The order of the low levels of H₇⁵⁺ (line, R = 1.25 bohr)

Two electrons move in the continuum around fixed nuclei: H(1), H(2), H(3), H(4), H(5), H(6) and H(7) lie on a line in that order, with spacing R, where R = 1.25. In atomic units Ĥ = h₁ + h₂ + 1/r₁₂, with h = −∇²/2 − 1/r_H(1) − 1/r_H(2) − 1/r_H(3) − 1/r_H(4) − 1/r_H(5) − 1/r_H(6) − 1/r_H(7). Energies omit the nuclear repulsion, 6·1/1.25 + 5·1/2.5 + 4·1/3.75 + 3·1/5 + 2·1/6.25 + 1/7.5 = 8.92. The point group is D∞h, of whose rotations about the z axis only multiples of 45° are used to sort the states. Levels are numbered 1¹Σg⁺, 2¹Σg⁺, … in each sector. How much of their order can be proved?

Bounds are rounded outwards (lower ones down, upper ones up). Gaps come from the printed numbers.

The states of h below −1.38 are counted by the eigenvalues above 1 of its Birman–Schwinger kernel. Expanding that in 1995 Sturmians, with a bound on the rest, shows that eigenvalue number 17 is at most 0.975, so there are only 16: 4×σg + 4×σu + 2×πu + πg + δg. Gaussian orbitals |i⟩ approximate those, and 2×πu + 3×σg + πg + σu more allow for correlation. Bounds on their residuals prove h ≥ Σ eᵢ|i⟩⟨i| − 1.38(1 − P), where P projects on all 26. These are the main ones used below, with their radius about the centre of charge, their mean inverse distance from each kind of centre (which shows where they sit) and their e:

orbital | √⟨r²⟩ | ⟨1/r_H(1)⟩ | ⟨1/r_H(2)⟩ | ⟨1/r_H(3)⟩ | ⟨1/r_H(4)⟩ | e
1σg | 1.50 | 0.30 | 0.50 | 0.85 | 1.06 | −3.449
1σu | 2.25 | 0.39 | 0.69 | 0.75 | 0.55 | −3.131
2σg | 2.68 | 0.49 | 0.70 | 0.51 | 0.65 | −2.773
2σu | 3.00 | 0.57 | 0.54 | 0.59 | 0.49 | −2.374
1πu | 2.2 | 0.27 | 0.38 | 0.52 | 0.59 | −2.104
3σg | 3.3 | 0.57 | 0.47 | 0.51 | 0.56 | −1.942
1πg | 2.9 | 0.31 | 0.41 | 0.44 | 0.41 | −1.819

Without repulsion a configuration has its bare energy, the sum of its e. A state with an electron outside P is only known to lie above −3.449 − 1.38 = −4.829, a ceiling on every bound from these orbitals. Bazley's projection restores part of the repulsion: by Cauchy–Schwarz, 1/r₁₂ is at least the operator that is (Q r₁₂ Q)⁻¹ on a set Q of configurations and 0 elsewhere, so that replacement lowers every level. Here Q holds all 676 products, and the true Ĥ in the same space gives upper bounds (31 s). Each gap is relative to the level's distance below the one-electron ion at −3.448.

level | leading configuration (uncertified) | its bare energy | lower | upper | gap
1¹Σg⁺ | (1σg)² 81% | −3.449 − 3.449 = −6.898 | −6.332 | −6.315 | 0.59%
1³Σu⁺ | 1σg 1σu 96% | −3.449 − 3.131 = −6.580 | −6.226 | −6.221 | 0.18%
1¹Σu⁺ | 1σg 1σu 84% | −3.449 − 3.131 = −6.580 | −5.990 | −5.965 | 0.99%
1³Σg⁺ | 1σg 2σg 97% | −3.449 − 2.773 = −6.222 | −5.851 | −5.844 | 0.29%
2¹Σg⁺ | (1σu)² 49% | −3.131 − 3.131 = −6.262 | −5.833 | −5.804 | 1.2%
3¹Σg⁺ | 1σg 2σg 55% | −3.449 − 2.773 = −6.222 | −5.627 | −5.592 | 1.6%
2³Σu⁺ | 1σu 2σg 90% | −3.131 − 2.773 = −5.904 | −5.582 | −5.574 | 0.38%
3³Σu⁺ | 1σg 2σu 92% | −3.449 − 2.374 = −5.823 | −5.446 | −5.436 | 0.50%
2¹Σu⁺ | 1σu 2σg 41% | −3.131 − 2.773 = −5.904 | −5.444 | −5.406 | 1.9%
3¹Σu⁺ | 1σg 2σu 44% | −3.449 − 2.374 = −5.823 | −5.249 | −5.197 | 3.0%
4¹Σg⁺ | (2σg)² 50% | −2.773 − 2.773 = −5.546 | −5.192 | −5.166 | 1.5%
2³Σg⁺ | 1σu 2σu 88% | −3.131 − 2.374 = −5.505 | −5.164 | −5.153 | 0.65%
1³Πu | 1σg 1πu 95% | −3.449 − 2.104 = −5.553 | −5.137 | −5.126 | 0.66%
1¹Πu | 1σg 1πu 89% | −3.449 − 2.104 = −5.553 | −5.083 | −5.063 | 1.2%
5¹Σg⁺ | 1σg 3σg 43% | −3.449 − 1.942 = −5.391 | −5.032 | −4.985 | 3.1%
3³Σg⁺ | 1σg 3σg 90% | −3.449 − 1.942 = −5.391 | −5.018 | −5.000 | 1.2%
1¹Πg | 1σg 1πg 59% | −3.449 − 1.819 = −5.268 | −4.960 | −4.952 | 0.53%
1³Πg | 1σg 1πg 65% | −3.449 − 1.819 = −5.268 | −4.943 | −4.933 | 0.67%

The same calculation puts every other level at −4.854 or above, so exactly 8·1 + 2·2 + 6·3 + 2·6 = 42 states lie lower, counting each level's spin and spatial degeneracy. The proved order is 1¹Σg⁺ < 1³Σu⁺ < 1¹Σu⁺ < 1³Σg⁺ < 2¹Σg⁺ < 3¹Σg⁺ < 2³Σu⁺ < {3³Σu⁺, 2¹Σu⁺} < 3¹Σu⁺ < 4¹Σg⁺ < 2³Σg⁺ < 1³Πu < 1¹Πu < {5¹Σg⁺, 3³Σg⁺} < 1¹Πg < 1³Πg, with overlapping enclosures in braces. Repulsion puts 2³Σg⁺ below 1¹Πu, although 1σu 2σu starts 0.048 above 1σg 1πu.

Separate Temple–Lehmann bounds with correlated Gaussians narrow 1¹Σg⁺ to [−6.317314, −6.317196], 1³Σu⁺ to [−6.2219127, −6.2218484] and 1¹Σu⁺ to [−5.969309, −5.969143].

Where one configuration makes up at least half of both a triplet and a singlet of the same symmetry, the best of these enclosures test Hund's rule. The means are those of the pure configuration in each spin:

configuration | levels | ⟨r₁₂⟩ | ⟨1/r₁₂⟩ | singlet − triplet | lower level
1σg 1σu | 1³Σu⁺, 1¹Σu⁺ | 3.04, 1.83 | 0.383, 0.744 | [0.2525394, 0.2527697] | triplet
1σg 2σg | 1³Σg⁺, 3¹Σg⁺ | 2.90, 2.65 | 0.401, 0.608 | [0.217, 0.259] | triplet
1σg 1πu | 1³Πu, 1¹Πu | 2.57, 2.28 | 0.459, 0.571 | [0.043, 0.074] | triplet
1σg 1πg | 1³Πg, 1¹Πg | 3.01, 2.97 | 0.394, 0.435 | [−0.027, −0.009] | singlet